Building the Kantorovich potential of three electrons on 11 sites of a face-centred cubic lattice

A finite lattice model has three electrons, at most one per site. With coordinates in units of 1/√2, the sites are A (4,2,0), B (4,3,1), C (2,0,2), D (2,2,2), E (3,3,2), F (3,2,3), G (0,3,3), H (2,3,3), J (2,0,4), K (1,3,4), L (1,2,5). The Coulomb pair energy 100/r is rounded to w = 100, 71, 58, 50, 45, 41, 38, 33, 32, 30, 29, 28, 24 at squared distances r² = 1, 2, 3, 4, 5, 6, 7, 9, 10, 11, 12, 13, 17. The mean occupations are ρ = A 0.2, B 0.2, C 0.6, D 0.2, E 0.2, F 0.2, G 0.2, H 0.6, J 0.2, K 0.2, L 0.2. A plan is a mixture of configurations (lists of occupied sites) with these means, and V is the least mean repulsion of any plan. No quantum state with these occupations has less.

The pair energies are
    B  C  D   E   F  G   H  J   K   L
A 100 41 50  58  45 28  38 29  28  24
B     38 58 100  58 32  50 30  33  28
C        71  45  58 38  45 71  38  38
D           100 100 58 100 50  58  45
E               100 45 100 38  50  38
F                   45 100 58  58  50
G                       71 38 100  58
H                          45 100  58
J                              45  58
K                                 100

Given any potential u on the sites, call a configuration's repulsion minus its sum of u its net energy. If c is the lowest of the 165 net energies, averaging gives V ≥ c + Σ u_i ρ_i. Start from u = 0. The lowest configuration is AGJ, so V ≥ c = 28 + 29 + 38 = 95.

If every lowest configuration has at most k electrons in a set S, but ρ(S) > k, raising u on S by δ gains δ(ρ(S) − k), until a fuller configuration ties. Each step scans many sets for an S with a large gain. It lists the configurations that are lowest, then one that ties with them soonest and its present net energy. A site written twice counts double, and is raised by 2δ.
1. S = DEFH has ρ = 1.2 but gets none from AGJ. AHJ has 1 there, at 112, so δ = 17. Now u = (0, 0, 0, 17, 17, 17, 0, 17, 0, 0, 0), c = 95, V ≥ 115.4.
2. S = CDFGHJKL has ρ = 2.4 but gets 2 from AGJ, AHJ. CFG has 3 there, at 141 − 17 = 124, so δ = 29. Now u = (0, 0, 29, 46, 17, 46, 29, 46, 29, 29, 29), c = 37, V ≥ 127.
3. S = DEFH has ρ = 1.2 but gets at most 1 from AGJ, AHJ, CFG, CHL, FGJ. DFL has 2 there, at 195 − 46 − 46 − 29 = 74, so δ = 37. Now u = (0, 0, 29, 83, 54, 83, 29, 83, 29, 29, 29), c = 0, V ≥ 134.4.
4. S = BEK has ρ = 0.6 but gets none from AHJ, CFG, CHL, DFL, DHJ, FGJ. CEL has 1 there, at 121 − 29 − 54 − 29 = 9, so δ = 9. Now u = (0, 9, 29, 83, 63, 83, 29, 83, 29, 38, 29), c = 0, V ≥ 139.8.
5. S = ABCDGHK has ρ = 2.2 but gets at most 2 from AHJ, CEL, CFG, CHL, DFL, DHJ, EGJ, FGJ. ACH has 3 there, at 124 − 29 − 83 = 12, so δ = 12. Now u = (12, 21, 41, 95, 63, 83, 41, 95, 29, 50, 29), c = −24, V ≥ 142.2.
6. S = E has ρ = 0.2 but gets none from ACH, AHJ, BCH, CFG, CHL, DHJ. CEK has 1 there, at 133 − 41 − 63 − 50 = −21, so δ = 3. Now u = (12, 21, 41, 95, 66, 83, 41, 95, 29, 50, 29), c = −24, V ≥ 142.8.
7. S = ABDEFL has ρ = 1.2 but gets 1 from ACH, AHJ, BCH, CEK, CFG, CHL, DHJ. ADK has 2 there, at 136 − 12 − 95 − 50 = −21, so δ = 3. Now u = (15, 24, 41, 98, 69, 86, 41, 95, 29, 50, 32), c = −27, V ≥ 143.4.
8. S = ABDEEFFGHHKL has ρ = 3.2 but gets 3 from ACH, ADK, AHJ, BCH, CEK, CFG, CHL, DHJ. AFG has 4 there, at 118 − 15 − 86 − 41 = −24, so δ = 3. Now u = (18, 27, 41, 101, 75, 92, 44, 101, 29, 53, 35), c = −36, V ≥ 144.

The lowest configurations can now be mixed into ρ, and such a plan attains the bound:
probability | configuration | repulsion | sum of u
0.2 | AFG | 45 + 28 + 45 = 118 | 154
0.2 | BCH | 38 + 50 + 45 = 133 | 169
0.2 | CEK | 45 + 38 + 50 = 133 | 169
0.2 | CHL | 45 + 38 + 58 = 141 | 177
0.2 | DHJ | 100 + 50 + 45 = 195 | 231
Hence V = 0.2·118 + 0.2·133 + 0.2·133 + 0.2·141 + 0.2·195 = 144, which is 83.92 below the mean field, Σ_{i<j} w_ij ρ_i ρ_j = 227.92. Relative to that 83.92, the gap was 58% initially, 20% after step 2, 5.0% after step 4, 1.4% after step 6 and 0.71% after step 7.

An error in the potential leaves the bound valid, at this price:
change | a lowest configuration | change in c | change in Σ u_i ρ_i | loss
u_C + 5 | ACH | −5 | 3 | 2
u_C − 5 | ADK | 0 | −3 | 3
u_A + 5 | ACH | −5 | 1 | 4
u_A − 5 | BCH | 0 | −1 | 1
u_D + 5 | ADK | −5 | 1 | 4
u_D − 5 | ACH | 0 | −1 | 1
u_F + 5 | AFG | −5 | 1 | 4
u_F − 5 | ACH | 0 | −1 | 1